Stability against breakup of charges (+4, −1, −1, −1, −1) of masses (10, 2, 1.5, 1, 1)

Five point charges move in continuous three-dimensional space, with H = Σ pᵢ²/2mᵢ + Σᵢ<ⱼ qᵢqⱼ/rᵢⱼ and ħ = 1. Particles 1 to 5 have charges +4, −1, −1, −1, −1 and masses 10, 2, 1.5, 1, 1. E is the bottom of the spectrum, at zero total momentum, with identical particles symmetric in space. Labels such as 12 name groups of particles. Is there a bound state, and by how much?

All bounds are rounded outwards (lower ones down, upper ones up). Percentages come from the printed numbers and, except the first trial function's, are rounded down.

By the HVZ theorem the continuum starts at the lowest breakup into two fragments. A trial energy proves binding only against lower bounds on those. A fragment with no attraction counts as 0, and a pair with attraction −g/r and ν = 1/mᵢ + 1/mⱼ has −g²/(2ν). Triples are bounded below by a verified local energy (Barta) or by their pairs, and quadruples by a splitting into triples. Upper bounds come from Gaussians or from their own breakups. Rounded outwards:
12: g = 4, ν = 0.6, energy [−13.3334, −13.3333]
13: g = 4, ν = 23/30, energy [−10.4348, −10.4347]
14, 15: g = 4, ν = 1.1, energy [−7.2728, −7.2727]
123: [−20.3856, −20.3458], at least 52% below its pair 12
124, 125: [−17.9620, −17.9232], at least 34% below its pair 12
134, 135: [−15.2329, −15.2092], at least 45% below its pair 13
145: [−12.4212, −12.3979], at least 70% below its pair 14
1234, 1235: [−23.0212, −22.8773]
1245: [−20.8908, −20.7634]
1345: [−18.3108, −18.1919]

The breakups, up to symmetry, are:
fragments | their charges | energy
1234 + 5 | +1, −1 | [−23.0212, −22.8773]
1245 + 3 | +1, −1 | [−20.8908, −20.7634]
123 + 45 | +2, −2 | [−20.3856, −20.3458]
1345 + 2 | +1, −1 | [−18.3108, −18.1919]
124 + 35 | +2, −2 | [−17.9620, −17.9232]
134 + 25 | +2, −2 | [−15.2329, −15.2092]
345 + 12 | −3, +3 | [−13.3334, −13.3333]
145 + 23 | +2, −2 | [−12.4212, −12.3979]
245 + 13 | −3, +3 | [−10.4348, −10.4347]
234 + 15 | −3, +3 | [−7.2728, −7.2727]
2345 + 1 | −4, +4 | 0
The lowest is 1234 + 5. If the lowest breakup has oppositely charged fragments, their 1/r tail binds them. Here every breakup is of that type. So the system is bound whatever a trial function gives.

A first trial function is exp(−Σ aᵢⱼrᵢⱼ²), with a₁₂ = 11, a₁₃ = 5.3, a₁₄ = a₁₅ = 0.90 and the rest zero. Its kinetic energy is (3/2)Σaν ≈ (3/2)(11 × 0.6 + 5.3 × 23/30 + 2 × 0.90 × 1.1) ≈ 18.97. Each ⟨1/r⟩ is √(8/(πΩ)), where Ω is the pair's resistance in a network of conductances aᵢⱼ: Ω₁₂ = 0.09091, Ω₁₃ = 0.1887, Ω₁₄ = Ω₁₅ = 1.111, Ω₂₃ = 0.2796, Ω₂₄ = Ω₂₅ = 1.202, Ω₃₄ = Ω₃₅ = 1.300, Ω₄₅ = 2.222. The potential energy is −4 × 5.293 − 4 × 3.674 − 8 × 1.514 + 3.018 + 2 × 1.456 + 2 × 1.400 + 1.071 ≈ −38.18. The total, about −19.21, is 17% short of −23.0212.

Sums of such Gaussians, symmetrized and with every aᵢⱼ locally optimized as a random search adds terms, under a growing cap on their widths, give in ball arithmetic the upper bounds U. Margins are relative, and rounded down.
Gaussians | U | margin below −23.0212 | below −22.8773 (no proof) | seconds
1 | −19.65 | −14.7% | −14.2% | 0.02
4 | −22.90 | −0.527% | 0.0992% | 0.1
12 | −23.78 | 3.29% | 3.94% | 0.6
35 | −24.0066 | 4.28% | 4.93% | 1.7
100 | −24.0526 | 4.48% | 5.13% | 5.3
300 | −24.0594 | 4.50% | 5.16% | 29

U first passes −23.0212 with 12 Gaussians. The system is bound, by at least 1.03. A separate splitting of H into triples gives E ≥ −24.506, so the binding energy is at most 1.63.

In the last trial state (⟨1/r⟩ is rounded so as to raise the energy, and ⟨r⟩ is uncertified):
pairs | qᵢqⱼ | ⟨1/r⟩ | ⟨r⟩ | ⟨r⟩ of the pair alone
12 | −4 | 6.1131 | 0.253 | 0.225
13 | −4 | 4.3025 | 0.368 | 0.288
14, 15 | −4 | 2.2212 | 0.749 | 0.413
23 | +1 | 3.0202 | 0.458 | –
24, 25 | +1 | 1.8614 | 0.803 | –
34, 35 | +1 | 1.6700 | 0.863 | –
45 | +1 | 1.2313 | 1.13 | –